BeB⁸⁺ at a bond length of 3, lowest δ state: from a local energy fitted at a few configurations to a proof

An electron moves around two fixed nuclei on the z axis: A, of charge 5, at z = −1.5, and B, of charge 4, at z = 1.5. The boron nucleus is A, not B. The electron's distances are a from A and b from B. E is the lowest level with angular momentum 2 about the z axis. In atomic units, without the constant Coulomb energy between A and B,
  H = −∇²/2 + V, with V = −5/a − 4/b.
A large variational calculation gives E ≈ −2.66409 (computed), and the continuum for this symmetry starts at 0. The task is to prove a lower bound without a basis set.

Use the prolate spheroidal coordinates λ = (a + b)/3 and μ = (a − b)/3, and let p = λ² − μ², so that λ ≥ 1, −1 ≤ μ ≤ 1 and V = 2μ/(3p) − 6λ/p. The lowest state is unique and has no nodes beyond those that its symmetry forces, so it is χ times a function of λ and μ, where χ = (x + iy)². As ∇²χ = 0, ∇²(χf) = χΔf, where Δf = ∇²f + 2∇χ·∇f/χ. Then
  |∇λ|² = 4(λ² − 1)/(9p), |∇μ|² = 4(1 − μ²)/(9p), ∇λ·∇μ = 0, Δλ = 8λ/(3p), Δμ = −8μ/(3p).

The local energy of φ = χ exp(−S) is
  W = Hφ/φ = V + ΔS/2 − |∇S|²/2.
For any state ψ of this form, integration by parts gives ⟨ψ|H − W|ψ⟩ = ∫|∇ψ − ψ∇φ/φ|²/2 ≥ 0, so E ≥ inf W (Barta's inequality). Here S must be finite inside the region. It may have cusps, but no kink across a surface, which would add a delta function to W. It is easy to choose the coefficients that maximize the lowest W on a sample of configurations, but that proves nothing, since the optimum tends to push W down wherever it is not sampled. So minimize W numerically to find a counterexample, a simple configuration where W is lower, add it to the sample, and optimize again. The coefficients are rounded one at a time, optimizing the rest again. Rounding can lower W a little. The final bound is a round number just below inf W, and its gap to E comes from the printed numbers. Where W can diverge, the constraint is that its leading coefficient is not negative. Limits are for ε → 0⁺.

Take S = αλ + βμ + γ ln(4 − μ) + δ ln(0.5 + λ), for which
  W = 2(2α − 9)λ/(3p) + 2(1 − 2β)μ/(3p) + 4δλ/(3p(0.5 + λ)) − 2δ(λ² − 1)/(9p(0.5 + λ)²) + 4γμ/(3p(4 − μ)) − 2γ(1 − μ²)/(9p(4 − μ)²) − 2(α + δ/(0.5 + λ))²(λ² − 1)/(9p) − 2(1 − μ²)(β − γ/(4 − μ))²/(9p).
The last two terms of S were picked by scanning about 35 simple ones, with constants sized from the variational wave function. That scan already optimized S over all configurations, and proved E ≥ −2.6789 with
  S = 3.432λ + 7.94μ + 28.5 ln(4 − μ) − 0.74 ln(0.5 + λ).
Here the coefficients are found again from a sample, and the known optimum's gap to E sets how finely to round, and when to stop.

Begin with a sample of typical configurations, drawn at random from the variational wave function and moved to the nearest points of a coarse grid:
  λ = 1.5, μ = −1 (on the axis, 0.75 from A): W = −2α²/9 − 2αδ/9 − δ²/18 + 8α/5 + 16β/15 − 16γ/75 + 67δ/90 − 116/15
  λ = 2, μ = −0.5 (2.3 from A): W ≈ −3.2889 + 0.71111α + 0.17778β − 0.041701γ + 0.256δ − (0.42164α + 0.16865δ)² − (0.21082β − 0.046849γ)²
  λ = 1.5, μ = −0.5 (1.5 from A): W = −5α²/36 − 5αδ/36 − β²/12 + βγ/27 − γ²/243 − 5δ²/144 + α + β/3 − 19γ/243 + 67δ/144 − 14/3
  λ = 1.5, μ = 0 (in the midplane): W = −10α²/81 − 10αδ/81 − 8β²/81 + 4βγ/81 − γ²/162 − 5δ²/162 + 8α/9 − γ/162 + 67δ/162 − 4
  λ = 2.5, μ = −0.5 (3.0 from A): W = −7α²/36 − 7αδ/54 − β²/36 + βγ/81 − γ²/729 − 7δ²/324 + 5α/9 + β/9 − 19γ/729 + 53δ/324 − 23/9

Round 1. The best coefficients for the sample are about δ = −3.3, γ = 21.3, β = 6.344 and α = 4.326, and the lowest W in it is then −2.6380. That is above the computed E, so W must be lower somewhere else.
A counterexample is λ = 1, μ = 1 − ε (at B), where
  εW → 2α/3 − 2β/3 + 2γ/9 + 4δ/9 − 8/3.
With these coefficients that is −0.75, so W → −∞. Add it to the sample.

Round 2. The best coefficients for the sample are about δ = −1.2, γ = 26, β = 7.45 and α = 3.585, and the lowest W in it is then −2.6602. That is above the computed E, so W must be lower somewhere else.
A counterexample is λ = 1, μ = 0.98 (between A and B, 0.030 from B), where
  W ≈ −135.02 + 33.67α − 32.997β + 10.902γ + 22.447δ − (0.4714β − 0.15609γ)².
With these coefficients that is −3.93. Add it to the sample.

Round 3. The best coefficients for the sample are about δ = −1.1, γ = 26, β = 7.444 and α = 3.5501, and the lowest W in it is then −2.6614. That is above the computed E, so W must be lower somewhere else.
A counterexample is λ = 1, μ = 0.9 (between A and B, 0.15 from B), where
  W ≈ −28.4211 + 7.01754α − 6.31579β + 2.01423γ + 4.67836δ − (0.471405β − 0.152066γ)².
With these coefficients that is −3.497. Add it to the sample.

Round 4. The best coefficients for the sample are about δ = −0.79, γ = 26.4, β = 7.548 and α = 3.443, and the lowest W in it is then −2.6658.
A counterexample is λ = 1, μ = 0.8 (between A and B, 0.30 from B), where
  W ≈ −15.185 + 3.7037α − 2.963β + 0.90422γ + 2.4691δ − (0.4714β − 0.14731γ)².
With these coefficients that is −2.986. Add it to the sample.

Round 5. The best coefficients for the sample are about δ = −0.79, γ = 28, β = 7.92 and α = 3.447, and the lowest W in it is then −2.6706.
A counterexample is λ = 1, μ = 0.6 (between A and B, 0.60 from B), where
  W ≈ −8.75 + 2.0833α − 1.25β + 0.34842γ + 1.3889δ − (0.4714β − 0.13865γ)².
With these coefficients that is −2.832. Add it to the sample.

Round 6. The best coefficients for the sample are about δ = −0.28, γ = 25, β = 7.17 and α = 3.229, and the lowest W in it is then −2.6753.
A counterexample is λ = 1.3, μ = 0.7 (0.90 from B), where
  W ≈ −6.1111 + 1.4444α − 0.77778β + 0.22702γ + 0.76303δ − (0.35746α + 0.19859δ)² − (0.30732β − 0.093127γ)².
With these coefficients that is −2.784. Add it to the sample.

Round 7. The best coefficients for the sample are about δ = −0.66, γ = 27, β = 7.57 and α = 3.397, and the lowest W in it is then −2.6769.
A counterexample is λ = 1.4, μ = 0.6 (1.2 from B), where
  W ≈ −5 + 1.16667α − 0.5β + 0.139369γ + 0.577101δ − (0.365148α + 0.192183δ)² − (0.298142β − 0.0876889γ)².
With these coefficients that is −2.6920. Add it to the sample.

Round 8. The best coefficients for the sample are about δ = −0.74, γ = 27, β = 7.535 and α = 3.432, and the lowest W in it is then −2.6772.
A counterexample is λ = 1, μ = −0.7 (between A and B, 0.45 from A), where
  W ≈ −12.67974 + 2.614379α + 1.830065β − 0.3994355γ + 1.742919δ − (0.4714045β − 0.1002988γ)².
With these coefficients that is −2.7044. Add it to the sample.

Round 9. The best coefficients for the sample are about δ = −0.74, γ = 28, β = 7.81 and α = 3.432, and the lowest W in it is then −2.6774.
A counterexample is λ = 1, μ = 0.54 (between A and B, 0.69 from B), where
  W ≈ −7.9616 + 1.8822α − 1.0164β + 0.27519γ + 1.2548δ − (0.4714β − 0.13624γ)².
With these coefficients that is −2.6809. Add it to the sample.

Round 10. The best coefficients for the sample are about δ = −0.73, γ = 27.4, β = 7.647 and α = 3.427, and the lowest W in it is then −2.6774.
A counterexample is λ = 1, μ = −0.6 (between A and B, 0.60 from A), where
  W ≈ −10 + 2.0833α + 1.25β − 0.28224γ + 1.3889δ − (0.4714β − 0.10248γ)².
With these coefficients that is −2.6840. Add it to the sample.

Round 11. The best coefficients for the sample are about δ = −0.73, γ = 28, β = 7.81 and α = 3.428, and the lowest W in it is then −2.6777.
A counterexample is λ = 1.67, μ = 0.54 (1.7 from B), where
  W ≈ −3.8682 + 0.89163α − 0.28831β + 0.078061γ + 0.37708δ − (0.39898α + 0.18386δ)² − (0.25107β − 0.072564γ)².
With these coefficients that is −2.6794. Add it to the sample.

Round 12. The best coefficients for the sample are about δ = −0.74, γ = 28.2, β = 7.858 and α = 3.432, and the lowest W in it is then −2.6778.
A counterexample is λ = 1, μ = −0.55 (between A and B, 0.68 from A), where
  W ≈ −9.127838 + 1.911589α + 1.051374β − 0.2418053γ + 1.274393δ − (0.4714045β − 0.1036054γ)².
With these coefficients that is −2.6800. Add it to the sample.

Round 13. The best coefficients for the sample are about δ = −0.73, γ = 28, β = 7.804 and α = 3.428, and the lowest W in it is then −2.6779.
A counterexample is λ = 1.7, μ = −0.6 (1.7 from A), where
  W ≈ −4.18972 + 0.895916α + 0.316206β − 0.071397γ + 0.372935δ − (0.407441α + 0.1852δ)² − (0.237096β − 0.0515425γ)².
With these coefficients that is −2.6794. Add it to the sample.

Round 14. The best coefficients for the sample are about δ = −0.74, γ = 28.4, β = 7.91 and α = 3.433, and the lowest W in it is then −2.6783.
No configuration is much lower now. With S = 3.433λ + 7.91μ + 28.4 ln(4 − μ) − 0.74 ln(0.5 + λ), the inequality W ≥ −2.679, with its denominators cleared, was verified rigorously for all configurations by Bernstein subdivision. That proves E ≥ −2.679, which leaves a gap of 0.015 to the computed E. This bound is worse than the −2.6789 that the scan had already proved. Without rounding, the lowest W in the sample could reach −2.6779 (computed). So no coefficients can give more than about that, and the rest of the gap needs more terms.